Two electrons in a plane and a fixed charge of −1 in a cavity of radius 25: a lower bound from the local energy, built term by term

Electrons 1 and 2 move in the xy plane around a fixed centre of charge −1. Their distances from it are a and b, and from each other u, and ∇ acts on the coordinates of both. A hard wall confines them to a ≤ 25 and b ≤ 25. E is the ground-state energy. In atomic units
  H = −∇²/2 + V, with V = 1/a + 1/b + 1/u.
A large variational calculation gives E ≈ 0.1846325 (computed). The task is to prove a lower bound without a basis set.

Use Hylleraas's coordinates s = a + b, t = a − b and u. Let p = ab, and let c = (a² + b² − u²)/(2ab) be the cosine of the angle at the centre. So V = 1/u + s/p, and the configurations are |t| ≤ u ≤ s, with a ≤ 25 and b ≤ 25. The lowest state is unique and has no nodes, so it is a function of s, t and u that is even in t. With Δ = ∇²,
  |∇s|² = 2, |∇t|² = 2, |∇u|² = 2, ∇s·∇t = 0, ∇s·∇u = s(1 − c)/u, ∇t·∇u = t(1 + c)/u, Δs = s/p, Δt = −t/p, Δu = 2/u.

The local energy of φ = exp(−S) is
  W = Hφ/φ = V + ΔS/2 − |∇S|²/2.
For any state ψ of this form, integration by parts gives ⟨ψ|H − W|ψ⟩ = ∫|∇ψ − ψ∇φ/φ|²/2 ≥ 0, so E ≥ inf W (Barta's inequality). Here S must be finite inside the region. It may have cusps, but no kink across a surface, which would add a delta function to W. W is concave in the coefficients of S, so optimizing them is a convex problem with one constraint for each configuration, and only a few constraints are active. Adding a multiple of f to S changes W at the rate Δf/2 − ∇S·∇f. It can raise the best bound by at most its coefficient times the sum of these rates, weighted by the active constraints' Lagrange multipliers. Limits are for ε → 0⁺. Where W diverges, the constraint is that its leading coefficient is not negative, and the rates are those of that coefficient. The rates use the printed coefficients. Multipliers and optimized values are only computed. The multipliers add up to 1, apart from those where W diverges, and negligible ones are left out. “Proved” means that W ≥ the bound, with its denominators cleared, was verified rigorously for all configurations by Bernstein subdivision. Proved bounds are rounded down, and the gaps and their percentages come from the bounds and E as printed.

Start with S = αs + βu + γ(ln(625 − a²) + ln(625 − b²)), for which
  W = (β + 1)/u − β² + (α + 2)s/(2p) − 2γ/(625 − a²) − 2γa²/(625 − a²)² − 2γ/(625 − b²) − 2γb²/(625 − b²)² − (α − γa/(625 − a²) − γb/(625 − b²))² − (γb/(625 − b²) − γa/(625 − a²))² − βs(1 − c)(α − γa/(625 − a²) − γb/(625 − b²))/u − βt(1 + c)(γb/(625 − b²) − γa/(625 − a²))/u.
With γ = −1, β = −0.1 and α = −0.01, E ≥ 0.162 is proved, which leaves a gap of 0.023 to the computed E.
At the optimum, the active constraints are:
  (1) s = 37.2, t = 0, u = 35.2 (142° apart as seen from the centre): multiplier 1
  (2) s = 45 − ε, t = 5, u = 5 (electron 1 at the wall, in line on the same side of the centre): ε²W → −2γ² − 2γ, multiplier 0.012
Constraint (1) lies on t = 0, where
  W = −β²(s² − u²)/s² + 2(α + 2)/s + (β + 1)/u − 16γ/(2500 − s²) − 16γs²/(2500 − s²)² − (α + βu/s − 4γs/(2500 − s²))².

Each new term comes from a scan of simple ones, with constants sized from the variational wave function. Every candidate in turn is added, with all the coefficients roughly optimized, and one is picked by how much of the gap it closes, with a penalty for a long Δf. The other candidates shown are sampled afterwards, favouring those that gain, but leaving out any that beat it or nearly tie. Pairs of the candidates shown are tried too, though some may be skipped. A pair is kept only if it looks clearly better than those tried that include the term picked and have no tiny coefficient. The search also tries dropping a term that it added earlier, or changing any constant in it. These tries are reported only when they are adopted.

Round 1. About 90 candidates are tried for a term δf, including these:
  f = a³ + b³, Δf = 9s.
  f = t²u², Δf = 8t²(2 + c) + 4u² − 2t²u²/p.
  f = s²u, Δf = 2s²(3 − 2c)/u + 4u + 2s²u/p.
  f = ln(500 + s²), Δf = 4/(500 + s²) + 2s²/(p(500 + s²)) − 8s²/(500 + s²)².
  f = ln(20 + a) + ln(20 + b), Δf = 1/(a(20 + a)) − 1/(20 + a)² + 1/(b(20 + b)) − 1/(20 + b)².
  f = ln(5 + a) + ln(5 + b), Δf = 1/(a(5 + a)) − 1/(5 + a)² + 1/(b(5 + b)) − 1/(5 + b)².
With all the coefficients optimized again:
  f | rates at (1), (2) | weighted sum | best δ | bound
  a³ + b³ | 110, 0 | 110 | 0.00019 | 0.1793
  t²u² | 2500, 0 | 2500 | 0.0000036 | 0.1706
  s²u | 190, 0 | 190 | 0.000042 | 0.1715
  ln(500 + s²) | −0.00064, 0 | −0.00064 | −20 | 0.1710
  ln(20 + a) + ln(20 + b) | −0.00076, 0 | −0.00076 | −27 | 0.1800
  ln(5 + a) + ln(5 + b) | −0.0019, 0 | −0.0019 | −7.0 | 0.1752
Keep ln(20 + a) + ln(20 + b), so that S = αs + βu + γ(ln(625 − a²) + ln(625 − b²)) + δ(ln(20 + a) + ln(20 + b)).
With δ = −26.6, γ = −0.99, β = −0.085 and α = 0.6617, E ≥ 0.1798 is proved, which leaves a gap of 0.0048.
At the optimum, the active constraints are:
  (1) s = 37.8, t = 0, u = 37.8 (in line on opposite sides of the centre): multiplier 0.796
  (2) s = 28.3, t = 11.6, u = 28.3 (in line on opposite sides of the centre): multiplier 0.16
  (3) s = 44, t = 0, u = 27 (76° apart as seen from the centre): multiplier 0.04
  (4) s = 49.2, t = 0, u = 10 (23° apart as seen from the centre): multiplier 0.004
Constraint (1) lies on s = u, t = 0, where
  W = (2α + β + 5)/u + 2δ/(u(20 + 0.5u)) − δ/(20 + 0.5u)² − 16γ/(2500 − u²) − 16γu²/(2500 − u²)² − (α + β + δ/(20 + 0.5u) − 4γu/(2500 − u²))².

Round 2. About 80 candidates are tried for a term ηf, including these:
  f = u³, Δf = 18u.
  f = a⁴ + b⁴, Δf = 16a² + 16b².
  f = t²u/(100 + s)², Δf = 2t²(3 + 2c)/(u(100 + s)²) + 4u/(100 + s)² − 2t²u/(p(100 + s)²) + 4st²(c − 1)/(u(100 + s)³) − 2st²u/(p(100 + s)³) + 12t²u/(100 + s)⁴.
  f = a³ + b³.
  f = (s² + t²)², Δf = 48(s² + t²).
  f = su², Δf = 4s(3 − c) + su²/p.
With all the coefficients optimized again:
  f | rates at (1), (2), (3), (4) | weighted sum | best η | bound
  u³ | 60, 850, −290, −170 | 170 | 0.0000089 | 0.1809
  a⁴ + b⁴ | 4000, 1800, −17000, −290000 | 1600 | 0.0000012 | 0.1812
  t²u/(100 + s)² | 0.0040, −0.014, 0.0026, 0.00090 | 0.0011 | 0.26 | 0.1801
  a³ + b³ | 100, 95, −630, −8900 | 34 | 0.000063 | 0.1811
  (s² + t²)² | 20000, 31000, −150000, −2300000 | 5700 | 0.00000012 | 0.1803
  su² | 98, 890, −720, −1100 | 190 | 0.0000084 | 0.1808
Some of their pairs, including the one that looked best, as ηf + ζg:
  f | g | best η, ζ | bound
  t²u/(100 + s)² | su² | 0.98, 0.000021 | 0.1825
  u³ | t²u/(100 + s)² | 0.000018, 0.80 | 0.1822
  a⁴ + b⁴ | su² | 0.0000011, 0.0000044 | 0.1818
  u³ | a³ + b³ | 0.0000037, 0.000062 | 0.1817
Keep t²u/(100 + s)² and su², so that S = αs + βu + γ(ln(625 − a²) + ln(625 − b²)) + δ(ln(20 + a) + ln(20 + b)) + ηt²u/(100 + s)² + ζsu².
With ζ = 0.00002, η = 0.9, δ = −18.6, γ = −1, β = −0.149 and α = 0.44, E ≥ 0.1824 is proved, which leaves a gap of 0.0022.
At the optimum, the active constraints are:
  (1) s = 36.9, t = 0, u = 30.9 (114° apart as seen from the centre): multiplier 0.42
  (2) s = 31.6, t = 8.4, u = 31.6 (in line on opposite sides of the centre): multiplier 0.37
  (3) s = 42.8, t = 0, u = 42.8 (in line on opposite sides of the centre): multiplier 0.21
  (4) s = 45 − ε, t = 5, u = 5 (electron 1 at the wall, in line on the same side of the centre): ε²W → −2γ² − 2γ, multiplier 0.008

Round 3. About 70 candidates are tried for a term κf, including these:
  f = st², Δf = 4s − st²/p.
  f = t²/u, Δf = −2t²(1 + 2c)/u³ + 4/u − 2t²/(up).
  f = t²u/(30 + s)², Δf = 2t²(3 + 2c)/(u(30 + s)²) + 4u/(30 + s)² − 2t²u/(p(30 + s)²) + 4st²(c − 1)/(u(30 + s)³) − 2st²u/(p(30 + s)³) + 12t²u/(30 + s)⁴.
  f = t²u².
  f = t²/(s + u), Δf = 4/(s + u) − 2t²/(p(s + u)) − 2t²(3 + 2c)/(u(s + u)²) − st²/(p(s + u)²) + 4st²(1 − c)/(u(s + u)³) + 8t²/(s + u)³.
  f = t²/(10 + s)², Δf = 4/(10 + s)² − 2t²/(p(10 + s)²) − 2st²/(p(10 + s)³) + 12t²/(10 + s)⁴.
  f = t²/(30 + s)², Δf = 4/(30 + s)² − 2t²/(p(30 + s)²) − 2st²/(p(30 + s)³) + 12t²/(30 + s)⁴.
With all the coefficients optimized again:
  f | rates at (1), (2), (3), (4) | weighted sum | best κ | bound
  st² | 74, −97, 86, 0 | 13 | 0.000089 | 0.18358
  t²/u | 0.0647, −0.117, 0.0467, 0 | −0.0063 | −0.029 | 0.18266
  t²u/(30 + s)² | 0.014, −0.030, 0.016, 0 | −0.0019 | −0.46 | 0.18309
  t²u² | 1900, −2700, 3700, 0 | 580 | 0.0000011 | 0.18305
  t²/(s + u) | 0.029, −0.059, 0.023, 0 | −0.0048 | −0.067 | 0.18274
  t²/(10 + s)² | 0.00091, −0.0023, 0.00072, 0 | −0.00032 | −1.6 | 0.18285
  t²/(30 + s)² | 0.00045, −0.0010, 0.00038, 0 | −0.00010 | −4.5 | 0.18285
Some of their pairs, including the one that looked best, as κf + νg:
  f | g | best κ, ν | bound
  st² | t²u² | 0.000088, 0.00000022 | 0.18360
  t²/u | t²u/(30 + s)² | 0.059, −0.93 | 0.18360
  t²u/(30 + s)² | t²/(10 + s)² | −1.9, 7.3 | 0.18376
  t²u/(30 + s)² | t²/(s + u) | −1.1, 0.17 | 0.18363
Keep t²u/(30 + s)² and t²/(10 + s)², so that S = αs + βu + γ(ln(625 − a²) + ln(625 − b²)) + δ(ln(20 + a) + ln(20 + b)) + ηt²u/(100 + s)² + ζsu² + κt²u/(30 + s)² + νt²/(10 + s)².
With ν = 7, κ = −1.9, ζ = 0.00002, η = 7.36, δ = −19, γ = −1, β = −0.158 and α = 0.4603, E ≥ 0.18374 is proved, which leaves a gap of 0.00089.

So far, S = 0.4603s − 0.158u − (ln(625 − a²) + ln(625 − b²)) − 19(ln(20 + a) + ln(20 + b)) + 7.36t²u/(100 + s)² + 0.00002su² − 1.9t²u/(30 + s)² + 7t²/(10 + s)²
gives E ≥ 0.18374. The gap is 3.9% of the first one. Optimized, all the terms give 0.18376, and leaving out one that was added earlier would give:
  without ln(20 + a) + ln(20 + b): 0.1811
  without t²u/(100 + s)²: 0.1826
  without su²: 0.1817
  without t²u/(30 + s)²: 0.18285

The search went further. Those steps are left out, as each gained little or was not proved, but they did lead to a better bound. The best one proved is E ≥ 0.1838, which leaves a gap of 0.00083, and comes from
  S = 0.5501s − 0.1234u − (ln(625 − a²) + ln(625 − b²)) − 23.6(ln(20 + a) + ln(20 + b)) + 6.6t²u/(100 + s)² + 0.000015su² − 1.7t²u/(30 + s)² + 5t²/(10 + s)² − 60u/(10 + s)².